A moment bootstrap for the t–J model on the two-leg ladder at n = 1/4

Spin-½ electrons move on an infinite one-dimensional lattice with sites A and B in each cell, and the operators c are projected so that no site is doubly occupied. Each cell's bonds, with the far end's cell offset in brackets, are of two types:
  α (legs): A–A(1), B–B(1), with t = 1, J = 1
  β (rungs): A–B, with t = 1.5, J = 2.25
Each site has three bonds.

  H = Σ_bonds [−t T_ij + J(S_i·S_j − (1/4) n_i n_j)],

with T_ij = Σ_σ (c†_iσ c_jσ + h.c.), n_i = n_i↑ + n_i↓ and S_i the spin at i. There are n = 1/4 electrons per site, or 1/2 per cell, and e is the ground-state energy per site. Which families of operators raise the lower bound on e most?

Bounds on e are rounded outwards (lower ones down, upper ones up), and a tiny safety margin can shift even round values. Gaps and percentages come from the rounded bounds.

For any operators O_a, the matrix ⟨O_a† O_b⟩ is positive semidefinite. The expectation values (moments) of a ground state averaged over the symmetries of H obey this. So the least energy of all symmetric moments that do, and that have the given density, is a lower bound, which a sum of squares certifies. Sites are named by position, so B1 is site B of cell 1. The equation of motion
  [c↑(A1), H] = −[c↑(A0) + c↑(A2)] − 1.5 c↑(B1) − 0.25 [n(A0) + n(A2)] c↑(A1) + 0.5([S(A0) + S(A2)]·σ c(A1))↑ + 0.5 n(A1) [c↑(A0) + c↑(A2)] − (S(A1)·σ [c(A0) + c(A2)])↑ − 0.5625 n(B1) c↑(A1) + 1.125(S(B1)·σ c(A1))↑ + 0.75 n(A1) c↑(B1) − 1.5(S(A1)·σ c(B1))↑
suggests which O to try, with σ the Pauli matrices.

Positive density matrices on single bonds, kept throughout, give e ≥ −0.87501. At that optimum the amplitudes g = ⟨c†_i↑ c_j↑⟩ around a site have Σg² = 3 × 0.125² ≈ 0.047, within Pauli's limit ⟨n↑⟩(1 − ⟨n↑⟩) = 0.125 × 0.875 ≈ 0.109. Operators are taken from windows: those of radius 0 to 5, counted in bonds, around the sites A0 A1 hold 2, 6, 10, 14, 18 and 22 sites. Taking as O every c_i and c†_i in the largest window gives −0.84554. That optimum has Σg² = 2 × 0.110² + 0.125² ≈ 0.040. The site is empty, spin up or spin down with probabilities 0.750, 0.125 and 0.125, and Cauchy–Schwarz limits Σg² to 0.750 × 0.125 ≈ 0.094. With windows of radius 0, 1, 2, 3 and 5 this bound is −0.87501, −0.87501, −0.85390, −0.85025 and −0.84554.

Upper bounds come from trial states. Uncorrelated sites, filled at random, have energy −17/512. A Fermi sea with one fixed spin direction on each site (a net spin of 0.12 per site) gives e ≤ −0.69330. Matrix-product states of bond dimension 16, 40 and 100 give e ≤ −0.77965, −0.78212 and −0.78254. A gap is the distance from a lower bound to −0.78254, relative to the energy −17/512 + 0.78254 ≈ 0.74934 gained over the uncorrelated sites.

Each round now tries every remaining family and keeps the best. One-site operators fill the window of radius 4, and the others that of radius 3, which has 18 bonds. Here a pair i, j is a bond; a triple i, j, k is any three connected sites; l is two bonds from i; ñ_i = n_i − 2/3. Adjoints and all spin components are included. The 5-site ρ is the density matrix of the sites A0 B0 A1 B1 A2. A ground state also has ⟨[H, O]⟩ = 0, which is tried for number-conserving O of low degree whose equation needs no new moments. Trials above a size limit were skipped. Each entry is the rise of the rounded lower bound, in percent of the distance 0.06300 from −0.84554 to the upper bound, and 0 stands for anything under 0.05.
family | new moments at first | round 1 | round 2 | round 3 | round 4
{n_i, S_i, c†_i c_j} | 160 | 34.2 | 7.6 | 0.9 | 0
c_i c_j | 46 | 0 | 0 | 0 | 0
ñ_i c_j | 112 | 20.9 | 14.3 | 1.5 | 0.7
S_i c_j | 175 | 62.7 | kept | kept | kept
S_i S_j | 64 | 0 | 0 | 0 | 0
ñ_i ñ_j | 24 | 0 | 0 | 0 | 0
ñ_i ñ_j c_k | 573 | 1.5 | 8.4 | 5.0 | not tried
S_i c_l | 258 | 17.1 | 9.2 | 6.3 | kept
S_i S_l | 94 | 0 | 0 | 0 | 0
5-site ρ | 467 | 52.8 | 16.1 | kept | kept
⟨[H, O]⟩ = 0 | 0 | no equations | no equations | 0.1 | 0
Once S_i c_j is in, the gain from ñ_i ñ_j c_k grows from 1.5% to 8.4%. Most of what 5-site ρ offered in round 1 is also supplied by S_i c_j. Most of what {n_i, S_i, c†_i c_j} offered in round 1 is also supplied by S_i c_j.

In the ladder each row adds to those above it. The last columns are some uncertified means at one optimum. Sums and limits use their unrounded values.
added | moments | largest matrix | seconds for this solve alone | lower bound | gap | T_ij on α | S_i·S_j on α | n_i n_j on α | T_ij on β | S_i·S_j on β | Σg² | its Cauchy–Schwarz limit
bonds only | 7 | 2 | <0.1 | −0.87501 | 12% | 0.500 | 0.000 | 0.000 | 0.500 | 0.000 | 0.047 | 0.094
c_i | 27 | 22 | <0.1 | −0.84554 | 8.4% | 0.441 | −0.022 | 0.029 | 0.500 | 0.000 | 0.040 | 0.094
S_i c_j | 202 | 58 | 0.2 | −0.80604 | 3.1% | 0.412 | −0.018 | 0.044 | 0.454 | −0.016 | 0.034 | 0.094
5-site ρ | 634 | 58 | 1 | −0.79588 | 1.8% | 0.408 | −0.015 | 0.030 | 0.455 | −0.017 | 0.034 | 0.094
S_i c_l | 1053 | 102 | 4 | −0.79192 | 1.3% | 0.402 | −0.018 | 0.033 | 0.443 | −0.021 | 0.032 | 0.094
ñ_i c_j | 1318 | 138 | 6 | −0.79146 | 1.2% | 0.402 | −0.018 | 0.034 | 0.443 | −0.021 | 0.032 | 0.094

From the bound −0.79146 after round 4, leaving out c_i costs 0.00603; S_i c_l costs 0.00346; 5-site ρ costs 0.00251; S_i c_j costs 0.00149; ñ_i c_j costs 0.00046.

The gap 0.00892 of the best bound splits among the terms of H by the difference of their uncertified means:
term | coefficient per site | mean in the bound | in the best trial state | part of the gap
T_ij on α bonds | −1 | 0.40155 | 0.39376 | 0.0078
S_i·S_j on α bonds | 1 | −0.01803 | −0.01809 | −0.0001
n_i n_j on α bonds | −0.25 | 0.03351 | 0.03604 | −0.0006
T_ij on β bonds | −0.75 | 0.44305 | 0.43397 | 0.0068
S_i·S_j on β bonds | 1.125 | −0.02080 | −0.02413 | −0.0037
n_i n_j on β bonds | −9/32 | 0.02776 | 0.03221 | −0.0013

Result: −0.79146 ≤ e ≤ −0.78254, a gap of 1.2%. The best mean-field energy found, −0.69330, is too high by 0.08924 to 0.09816.